A massless particle in a sum of two powers: local-energy bounds for a nonlocal operator

In the continuum in three dimensions (ħ = c = 1), H = |p| + V(r), where |p| = √(−∇²) and V = r³ + 0.2√r. Bound the lowest level E for ℓ = 0, ℓ = 1 and ℓ = 3. Gaps are relative to the kinetic energy.

Bounds are rounded outwards (lower ones down, upper ones up). Gaps come from the printed numbers.

Dividing out r^ℓ turns each sector into the radial problem in D = 3 + 2ℓ dimensions. The kernel of |p| is negative off the diagonal, so Barta's inequality survives: E ≥ inf L, with L = V + (|p|ψ)/ψ, for any positive ψ. Take ψ = z^h Q(z), with z = a²/(a² + r²), h = (D + 1)/2 and a polynomial Q. Since z^h is the Poisson kernel, |p| acts on it by a derivative in a, and further derivatives give |p|z^(h+j) = z^h Tⱼ(z)/a, with T₀ = 2hz − 1 and Tⱼ₊₁ = Tⱼ + [Tⱼ/2 − (1 − z)(hTⱼ + zTⱼ′)]/(h + j). For each number of terms, a is chosen anew and linear programs choose Q, which is rounded to integers, and interval arithmetic proves each infimum. The tables show L at a few radii, the Ritz upper bound from the same functions, and the gap between the two bounds.

For ℓ = 0, D = 3, and the recursion starts with T₀ = −1 + 4z, T₁ = −1/4 − 2z + 6z², T₂ = −1/8 − z/2 − 3z² + 8z³ and T₃ = −5/64 − z/4 − 3z²/4 − 4z³ + 10z⁴.
- a = 1.2 and Q = 1 give L = V + (−5 + 20z)/6 ≥ 2.15, tightest at r ≈ 0.75. This ψ has ⟨|p|⟩ = 5/4 and ⟨V⟩ ≈ 3.1272.
- a = 1.5 and Q = 1 + 3097z give L = V + (−3101 − 24760z + 74328z²)/(6Q) ≥ 2.25, tightest at r ≈ 0.75.
- a = 2 and Q = 4 − 17z + 19z² give L = V + (−17 + 324z − 1272z² + 1216z³)/(16Q) ≥ 2.418, tightest at r ≈ 0.87.
- a = 2.5 and Q = 1 + 9253z − 29639z² + 24424z³ give L = V + (−1035 − 19577z + 252234z² − 669616z³ + 488480z⁴)/(5Q) ≥ 2.445, tightest at r ≈ 0.76 and 1.7.
- a = 1.5 and Q = 1 + 4684z − 38502z² + 110257z³ − 110804z⁴ + 37482z⁵ give L ≥ 2.5087, tightest at r ≈ 0, 0.50 and 1.1.
terms | L(0.15) | L(0.4) | L(0.8) | L(1.5) | L(4) | lower | upper | gap | lower bound's time
1 | 2.53 | 2.36 | 2.17 | 4.09 | 63.84 | 2.15 | 4.378 | 124% | 3 ms
2 | 2.54 | 2.41 | 2.26 | 3.95 | 62.21 | 2.25 | 2.723 | 26% | 70 ms
3 | 2.663 | 2.579 | 2.423 | 2.797 | 64.71 | 2.418 | 2.633 | 12% | 0.1 s
4 | 2.556 | 2.512 | 2.451 | 2.611 | 64.79 | 2.445 | 2.6111 | 9.3% | 0.2 s
6 | 2.5559 | 2.5135 | 2.5169 | 2.5865 | 62.58 | 2.5087 | 2.5195 | 0.60% | 0.3 s
With up to eight terms Ritz reaches 2.5189, which leaves a gap of 0.57% of the kinetic energy, itself about 1.79.

For ℓ = 1, D = 5, and the recursion starts with T₀ = −1 + 6z, T₁ = −1/6 − 2z + 8z², T₂ = −1/16 − 3z/8 − 3z² + 10z³ and T₃ = −1/32 − 3z/20 − 3z²/5 − 4z³ + 12z⁴.
- a = 1.2 and Q = 1 give L = V + (−5 + 30z)/6 ≥ 3.28, tightest at r ≈ 0.90. This ψ has ⟨|p|⟩ = 25/12 and ⟨V⟩ ≈ 2.5502.
- a = 1.5 and Q = 1 + 3369z give L = V + (−375 − 4488z + 17968z²)/Q ≥ 3.35, tightest at r ≈ 0.87.
- a = 2 and Q = 6 − 24z + 25z² give L = V + (−57 + 1194z − 4272z² + 4000z³)/(32Q) ≥ 3.562, tightest at r ≈ 0.94.
- a = 1.5 and Q = 48 − 146z − 765z² + 3748z³ − 4398z⁴ + 1620z⁵ give L ≥ 3.643, tightest at r ≈ 0.57 and 1.1.
- With four terms the search removed under 15% of the error, so no bound is listed.
terms | L(0.15) | L(0.5) | L(1) | L(2) | L(5) | lower | upper | gap | lower bound's time
1 | 4.17 | 3.69 | 3.32 | 8.77 | 124.9 | 3.28 | 4.634 | 51% | 3 ms
2 | 3.92 | 3.61 | 3.40 | 8.56 | 123.2 | 3.35 | 3.821 | 18% | 70 ms
3 | 3.906 | 3.738 | 3.567 | 4.783 | 125.8 | 3.562 | 3.8093 | 9.4% | 0.1 s
6 | 3.787 | 3.648 | 3.646 | 3.752 | 125.6 | 3.643 | 3.6579 | 0.57% | 0.3 s
With up to eight terms Ritz reaches 3.6570, which leaves a gap of 0.53% of the kinetic energy, itself about 2.63.

For ℓ = 3, D = 9, and the recursion starts with T₀ = −1 + 10z, T₁ = −1/10 − 2z + 12z², T₂ = −1/40 − z/4 − 3z² + 14z³ and T₃ = −1/112 − z/14 − 3z²/7 − 4z³ + 16z⁴.
- a = 1.2 and Q = 1 give L = V + (−5 + 50z)/6 ≥ 5.23, tightest at r ≈ 1.1. This ψ has ⟨|p|⟩ = 15/4 and ⟨V⟩ ≈ 2.2537.
- a = 1.5 and Q = 1 + 3769z give L = V + (−3779 − 75280z + 452280z²)/(15Q) ≥ 5.29, tightest at r ≈ 1.1.
- a = 2 and Q = 17 − 66z + 66z² give L = V + (−241 + 5710z − 19800z² + 18480z³)/(40Q) ≥ 5.529, tightest at r ≈ 1.1.
- a = 1.5 and Q = 190 − 1269z + 2580z² − 824z³ − 1742z⁴ + 1133z⁵ give L ≥ 5.599, tightest at r ≈ 0.72 and 1.2.
- With four terms the search removed under 15% of the error, so no bound is listed.
terms | L(0.2) | L(0.6) | L(1.2) | L(2.5) | L(6) | lower | upper | gap | lower bound's time
1 | 7.37 | 6.20 | 5.28 | 16.67 | 216.0 | 5.23 | 6.004 | 19% | 3 ms
2 | 6.56 | 5.86 | 5.38 | 16.47 | 214.5 | 5.29 | 5.711 | 10% | 60 ms
3 | 6.119 | 5.792 | 5.553 | 17.30 | 216.8 | 5.529 | 5.7886 | 6.4% | 0.1 s
6 | 6.444 | 5.623 | 5.600 | 16.94 | 216.7 | 5.599 | 5.6172 | 0.45% | 0.3 s
With up to eight terms Ritz reaches 5.6165, which leaves a gap of 0.43% of the kinetic energy, itself about 4.08.

The step from ℓ = 0 to ℓ = 1 is between 1.124 and 1.149.